Spin conditions in density-matrix bounds: the diacetylene radical cation (HCCCCH⁺), (7e, 8o)

The model geometry is linear, with these bond lengths in Å: C1–C2, C3–C4 1.24; C2–C3 1.33; C1–H1, C4–H2 1.08. H is the Coulomb Hamiltonian of 7 electrons in the 8 natural orbitals of a ²B₂g CASSCF/cc-pVDZ solution, with 9 inner orbitals (5 ag, 4 b₁u) kept full. This finite model is defined by its integrals in double precision, and its lower bounds say nothing about the continuum.

Orbitals (D2h labels; main atomic weights):
1 (b₂u): π(C–C); C2/C3 2p 68%, C1/C4 2p 31%
2 (b₃u): π(C–C); C2/C3 2p 72%, C1/C4 2p 28%
3 (b₃g): π(C1–C2, C3–C4); C1/C4 2p 66%, C2/C3 2p 34%
4 (b₂g): π(C1–C2, C3–C4); C1/C4 2p 69%, C2/C3 2p 31%
5 (b₂u): π*(C1–C2, C3–C4); C1/C4 2p 68%, C2/C3 2p 31%
6 (b₃u): π*(C1–C2, C3–C4); C1/C4 2p 71%, C2/C3 2p 27%
7 (b₃g): π*(C–C); C2/C3 2p 66%, C1/C4 2p 34%
8 (b₂g): π*(C–C); C2/C3 2p 69%, C1/C4 2p 31%

The determinant Φ with occupations |22210000⟩ and unpaired spins up lies at −152.1656 hartree. E is H's lowest doublet eigenvalue, in millihartree (mEh) from there, and −E will be called the correlation energy. How much does each way of imposing the spin tighten the lower bound, and can the bounds order the doublet and the quartet of this H?

Energy bounds are rounded outwards (lower ones down, upper ones up). The gaps and percentages that follow come from the printed numbers.

⟨H⟩ is linear in the one- and two-electron density matrices (the moments), so its minimum under conditions that every state obeys is a lower bound, here certified in interval arithmetic. The minimizing moments are called the optimum. With annihilators a, occupations n = a†a and their total N, ⟨B†B⟩ ≥ 0 for any linear combination B of monomials aa (D), a†a† (Q) or a†a (G). For aaa (T1) or a†aa (T2), the three-electron terms cancel in ⟨B†B + BB†⟩ ≥ 0. T2′ is ⟨B†B + CC†⟩ ≥ 0, where C is of type a†aa and B adds single annihilators to it.

Full CI (588 ²B₂g functions) gives a state Ψ with the leading weights |22210000⟩ 0.867, |22012000⟩ 0.017, |21210100⟩ 0.016, |12111010⟩ 0.016, |22101100⟩ 0.013, |21121000⟩ 0.0095 and occupations 1.944, 1.919, 1.900, 0.987, 0.108, 0.071, 0.046, 0.024. Another doublet lies only about 2.9 mEh higher, so an optimum may resemble a mixture of states more than Ψ. Ψ proves E ≤ −138.50 and is numerically exact, so a lower bound's gap to that is its own slack. The lowest quartet (⁴B₃u, led by |22111000⟩ 0.839, |12210010⟩ 0.031) is at most 27.03 and the lowest sextet (⁶B₃u, led by |21111100⟩ 0.878, |11210110⟩ 0.040) is at most 244.1.

With only ⟨X(N − 7)⟩ = 0, for X = 1 or a†a, every spin is admitted. ⟨X(S_z − 1/2)⟩ = 0 admits every S ≥ 1/2. ⟨S²⟩ = 3/4 can also be put on spin-averaged moments. One can also fix ⟨S²⟩ together with any S_z of the doublet. In the top component, S_z = 1/2, which is Ψ's and has 4 ↑ and 3 ↓ electrons, ⟨S₋S₊⟩ = 3/4 − 1/2×3/2 = 0, so ⟨XS₊⟩ = 0 as well.

Lower bounds on E, with gaps over the correlation energy (– was not run):
imposed | moments | DQG | DQG+T1 | DQG+T1+T2′ | seconds | ⟨S²⟩ at DQG
no spin | 316 | −186.3 (35%) | −171.6 (24%) | −148.64 (7.3%) | 0.1/0.3/1.9 | 0.65
S², averaged | 316 | −186.1 (34%) | −170.8 (23%) | −148.62 (7.3%) | 0.1/0.3/1.8 | 0.75
S_z = 1/2 alone | 804 | −176.3 (27%) | −161.8 (17%) | – | 0.5/1.3 | 0.78
S², S_z = 1/2, S₊ | 804 | −175.6 (27%) | −161.0 (16%) | −144.08 (4.0%) | 0.5/1.3/12 | 0.75

The top component closes 22% of the averaged DQG gap.

With S_z = 1/2 alone, the DQG optimum breaks ⟨XS₊⟩ = 0 for X = a†₄↓a₄↑.
term of XS₊ | Ψ | that optimum
a†₁↑a†₄↓a₄↑a₁↓ | −0.001 | −0.001
a†₂↑a†₄↓a₄↑a₂↓ | −0.008 | −0.003
a†₃↑a†₄↓a₄↑a₃↓ | 0.001 | −0.004
n₄↓ − n₄↑n₄↓ | 0.014 | 0.027
a†₄↓a†₅↑a₅↓a₄↑ | 0.000 | 0.004
a†₄↓a†₆↑a₆↓a₄↑ | −0.005 | −0.004
a†₄↓a†₇↑a₇↓a₄↑ | 0.000 | 0.003
a†₄↓a†₈↑a₈↓a₄↑ | 0.000 | −0.007
sum | 0.001 (0 before rounding) | 0.015

Even in the top component, the DQG optimum violates T1, for example on orbitals 1 [π(C–C)], 3 [π(C1–C2, C3–C4)] and 5 [π*(C1–C2, C3–C4)]. For B = a₅↓a₃↓a₁↓ (braces are anticommutators), {B†, B} = n₁↓n₃↓n₅↓ + (1−n₁↓)(1−n₃↓)(1−n₅↓) = 1 − n₁↓ − n₃↓ − n₅↓ + n₁↓n₃↓ + n₁↓n₅↓ + n₃↓n₅↓ has the mean 0.001 in Ψ, but −0.018 in that optimum. Alone, this inequality gives E ≥ −175.2, closing 1.1% of the gap.

There too, the DQG optimum violates T2, for example on orbitals 1, 2 [π(C–C)], 4 [π(C1–C2, C3–C4)] and 5, 6 [π*(C1–C2, C3–C4)]. Take B₁ = a†₅↓a₆↓a₄↓ and B₂ = a†₁↓a₄↓a₂↓.
rounded mean of | Ψ | DQG
{B₁†, B₁} = n₄↓(1−n₅↓)n₆↓ + (1−n₄↓)n₅↓(1−n₆↓) = n₅↓ − n₄↓n₅↓ + n₄↓n₆↓ − n₅↓n₆↓ | 0.046 | 0.019
{B₂†, B₂} = (1−n₁↓)n₂↓n₄↓ + n₁↓(1−n₂↓)(1−n₄↓) | 0.024 | 0.005
{B₁†, B₂} = −[n₄↓ + (1−n₄↓)]a†₁↓a†₆↓a₅↓a₂↓ = −a†₁↓a†₆↓a₅↓a₂↓ | 0.013 | 0.021
In the last column the cross term's size exceeds the Cauchy–Schwarz limit √(0.019×0.005) = 0.010. For B = B₁ − B₂, ⟨B†B + BB†⟩ = 0.019 + 0.005 − 2×0.021 = −0.018, against 0.044 in Ψ. Alone, this 2×2 block gains next to nothing.

With averaged moments, the DQG optimum violates T1, for example on orbitals 2 [π(C–C)], 4 [π(C1–C2, C3–C4)] and 6 [π*(C1–C2, C3–C4)]. For B = a₆↑a₄↑a₂↑, {B†, B} = n₂↑n₄↑n₆↑ + (1−n₂↑)(1−n₄↑)(1−n₆↑) = 1 − n₂↑ − n₄↑ − n₆↑ + n₂↑n₄↑ + n₂↑n₆↑ + n₄↑n₆↑ has the mean 0.004 in the averaged Ψ, but −0.017 in that optimum.

The quartet is bounded with averaged moments and ⟨S²⟩ = 15/4. With the top component's bounds and the two trial energies, that encloses its height above the doublet.
conditions | quartet ≥ | at least | at most
DQG | −77.7 | −77.7 − (−138.50) = 60.80 | 27.03 − (−175.6) = 202.63
DQG+T1 | −45.8 | −45.8 − (−138.50) = 92.70 | 27.03 − (−161.0) = 188.03
DQG+T1+T2′ | −34.4 | −34.4 − (−138.50) = 104.10 | 27.03 − (−144.08) = 171.11
DQG proves that the doublet is the lower of the two in these orbitals, and the last rung pins the splitting to a width of 67.01, or 40% of the trial energies' difference.